Anticommutation bounds for the Γ model on a Möbius ladder with 5 rungs

With Pauli matrices X, Y, Z on 10 sites, H is the sum of
YᵢZⱼ + ZᵢYⱼ on i–j = 1–2, 3–4, 5–10, 6–7, 8–9
XᵢZⱼ + ZᵢXⱼ on i–j = 1–6, 2–7, 3–8, 4–5, 9–10
XᵢYⱼ + YᵢXⱼ on i–j = 1–10, 2–3, 4–9, 5–6, 7–8
Bound its lowest eigenvalue E₀.

Bounds, including those on the stars' eigenvalues, are rounded outwards (lower ones down, upper ones up). Percentages come from the printed bounds.

The 30 terms alone give E₀ ≥ −30×1 = −30. If strings P anticommute in pairs, (Σ cP)² = Σ c². Split H into such groups, and add up their minima:
  Y₁Z₂ + Z₁X₆ + X₁Y₁₀ ≥ −√3
  Z₁Y₂ + Z₂X₇ + X₂Y₃ ≥ −√3
  Y₃Z₄ + Z₃X₈ + Y₂X₃ ≥ −√3
  Z₃Y₄ + Z₄X₅ + X₄Y₉ ≥ −√3
  Y₅Z₁₀ + X₄Z₅ + X₅Y₆ ≥ −√3
  Z₅Y₁₀ + X₉Z₁₀ + Y₁X₁₀ ≥ −√3
  Y₆Z₇ + X₁Z₆ + Y₅X₆ ≥ −√3
  Z₆Y₇ + X₂Z₇ + X₇Y₈ ≥ −√3
  Y₈Z₉ + X₃Z₈ + Y₇X₈ ≥ −√3
  Z₈Y₉ + Z₉X₁₀ + Y₄X₉ ≥ −√3
So E₀ ≥ −10×√3 ≥ −17.321.

Or split H into stars, each with half of each of one site's bonds. Their lowest eigenvalues are at least −1.708 for {1…10}, so E₀ ≥ −17.08.

From above, take a stabilizer state with Y₁Z₂ = Z₁Y₂ = Y₃Z₄ = Z₃Y₄ = Y₅Z₁₀ = Z₅Y₁₀ = Y₆Z₇ = Z₆Y₇ = Y₈Z₉ = Z₈Y₉ = −1. The other 20 terms average 0, as each anticommutes with one of these (X₁Z₆ with Y₁Z₂, Z₁X₆ with Y₁Z₂, X₂Z₇ with Y₁Z₂, Z₂X₇ with Z₁Y₂, X₃Z₈ with Y₃Z₄, Z₃X₈ with Y₃Z₄, X₄Z₅ with Y₃Z₄, Z₄X₅ with Z₃Y₄, …). So E₀ ≤ −10×1 = −10.

Diagonalization certifies −14.25079 ≤ E₀ ≤ −14.25078. Relative to that upper bound, the groups are 22% off, the stars 20% and the stabilizer state 30%. A moment bound minimizes ⟨H⟩ requiring only ⟨O†O⟩ ≥ 0, for O in the span of 1 and:
  the 30 single Paulis (210 moments after symmetry): E₀ ≥ −29.444, 107% off
  the 30 terms, knowing only which anticommute (Lovász): E₀ ≥ −17.321, 22% off
  the terms, with their true products (195 moments): E₀ ≥ −17.321, 22% off
  + all strings on a site or bond (3090 moments, 12 s): E₀ ≥ −15.379, 7.9% off

Uncertified means of each type of term:
term | Lovász | last relaxation | a ground state
YZ | −0.577 | −0.557 | −0.541
ZY | −0.577 | −0.472 | −0.403
XZ | −0.577 | −0.478 | −0.430
ZX | −0.577 | −0.539 | −0.531
XY | −0.577 | −0.529 | −0.495
YX | −0.577 | −0.500 | −0.449